30 particles with the logarithmic repulsion −ln r in a periodic 2D cell

30 identical classical particles lie in a periodic cell of area 30, which is a 1 : 3 rectangle. They and their images interact by v(r) = −ln r, in a uniform neutralizing background. Enclose e₀, the least value of the energy per particle e.

Bounds, including those on the frustration, are rounded outwards (lower ones down, upper ones up). Gaps come from the printed bounds.

The edges are 3.162, 9.487, and the wave exp(2πik·x) with indices (n₁ n₂) has k² = q/90, where q = 9n₁² + n₂². Take Ewald's split v = s + w with s = ½E₁(πr²), and let a hat denote the Fourier transform. Then e = b + ½ Σ s(r) + ½ Σ m ŵ(k). The first sum is over a particle's partners and images, averaged over particles, and the second over k ≠ 0, with m = |Σ exp(2πik·x)|²/900. The constant is b = [−ŝ(0) − w(0)]/2 = −0.6804863877. Both sums are nonnegative, so e₀ ≥ −0.6805.

A Bravais lattice fits if its reciprocal basis has integer indices with determinant ±30. The best found are:
basis | q | first three r (partners) | ½ Σ s | ½ Σ m ŵ | e, at most
(0 10) (3 5) | 100, 106 | 1.054 (2), 1.085 (4), 1.844 (4) | 0.008975313 | 0.011050003 | −0.660461071
(3 4) (0 10) | 97, 100 | 1.038 (2), 1.054 (2), 1.14 (2) | 0.009251 | 0.011430 | −0.659805
(3 3) (2 −8) | 90, 100 | 1 (2), 1.054 (2), 1.202 (2) | 0.00998 | 0.01243 | −0.65807
(2 7) (2 −8) | 85, 100 | 0.972 (2), 1.054 (2), 1.269 (2) | 0.010886 | 0.013688 | −0.65591
None of 304 numerical descents beats the first.

Following Delsarte and Yudin, move a function g(x) = Σ g_k cos(2πk·x)/30 from the first sum to the second. Both stay nonnegative if g lies below s summed over images and g_k ≥ −ŵ(k), and the bound rises by [g₀ − g(0)]/2. Linear programs find g, and Taylor bounds on boxes prove the inequality. Gaps are relative to the 0.0200 between b and the upper bound. Unused waves have g_k = 0, so their ½ Σ m ŵ is dropped, which is listed for the best trial on the same scale. The relaxed (dual) optimum can give an unused wave an impossible m ≤ −0.002, and the first with k² < 5.5 is named.
q up to | waves | lower bound | gap | dropped | violated | seconds
25 | 28 | −0.6782 | 89% | 55% | m(1 5) = −0.47 | 0.2
58 | 62 | −0.6737 | 66% | 55% | m(2 5) = −0.62 | 0.3
100 | 110 | −0.66857 | 41% | 33% | m(1 11) = −0.0051 | 0.6
196 | 204 | −0.66046386 | 0.014% | under 0.1% | – | 2.8 (second of two passes)
298 | 312 | −0.66046386 | 0.014% | under 0.1% | – | 0.96
450 | 480 | −0.660461108 | 0.00019% | under 0.1% | – | 1.3 (second of two passes)
So −0.660461108 ≤ e₀ ≤ −0.660461071. The smallest gaps also reflect the solver's tolerance, which tightens from row to row.

Some waves of the best certificate, with m averaged over those related by symmetry (uncertified; 0 means zero within the solvers' tolerance):
indices | number | q | k | ŵ | ŵ + g_k | m, relaxed | m, trial
(0 1) | 2 | 1 | 0.105 | 13.8 | 13.8 | 0 | 0
(0 2) | 2 | 4 | 0.211 | 3.11 | 3.11 | 0 | 0
(0 3) | 2 | 9 | 0.316 | 1.16 | 1.16 | 0 | 0
(2 6) | 4 | 72 | 0.894 | 0.0161 | 0.00469 | 0 | 0
(1 8) | 4 | 73 | 0.901 | 0.0153 | 0.00475 | 0 | 0
(0 9) | 2 | 81 | 0.949 | 0.0105 | 0.0014 | 0 | 0
(3 0) | 2 | 81 | 0.949 | 0.0105 | 0.00014 | 0 | 0
(3 1) | 4 | 82 | 0.955 | 0.00998 | 0.00013 | 0 | 0
(2 7) | 4 | 85 | 0.972 | 0.00867 | 0.00068 | 0 | 0
(3 2) | 4 | 85 | 0.972 | 0.00867 | 1.1×10⁻⁶ | 0 | 0
(1 9) | 4 | 90 | 1.000 | 0.00688 | 0.00031 | 0 | 0
(3 3) | 4 | 90 | 1.000 | 0.00688 | 2.4×10⁻⁶ | 0 | 0
(3 4) | 4 | 97 | 1.038 | 0.00500 | 3.8×10⁻⁷ | 0 | 0
(0 10) | 2 | 100 | 1.054 | 0.00437 | 0 | 1 | 1
(2 8) | 4 | 100 | 1.054 | 0.00437 | 3.4×10⁻⁷ | 0 | 0
(3 5) | 4 | 106 | 1.085 | 0.00334 | 0 | 1 | 1
(1 10) | 4 | 109 | 1.101 | 0.00293 | 5.5×10⁻⁷ | 0 | 0
(2 9) | 4 | 117 | 1.140 | 0.00206 | 0.00014 | 0 | 0
(3 6) | 4 | 117 | 1.140 | 0.00206 | 2.9×10⁻⁷ | 0 | 0
(0 11) | 2 | 121 | 1.160 | 0.00173 | 7.1×10⁻⁷ | 0 | 0

The infinite triangular crystal has e = −0.660558714. This cell provably frustrates it, by between 9.76×10⁻⁵ and 9.77×10⁻⁵ per particle.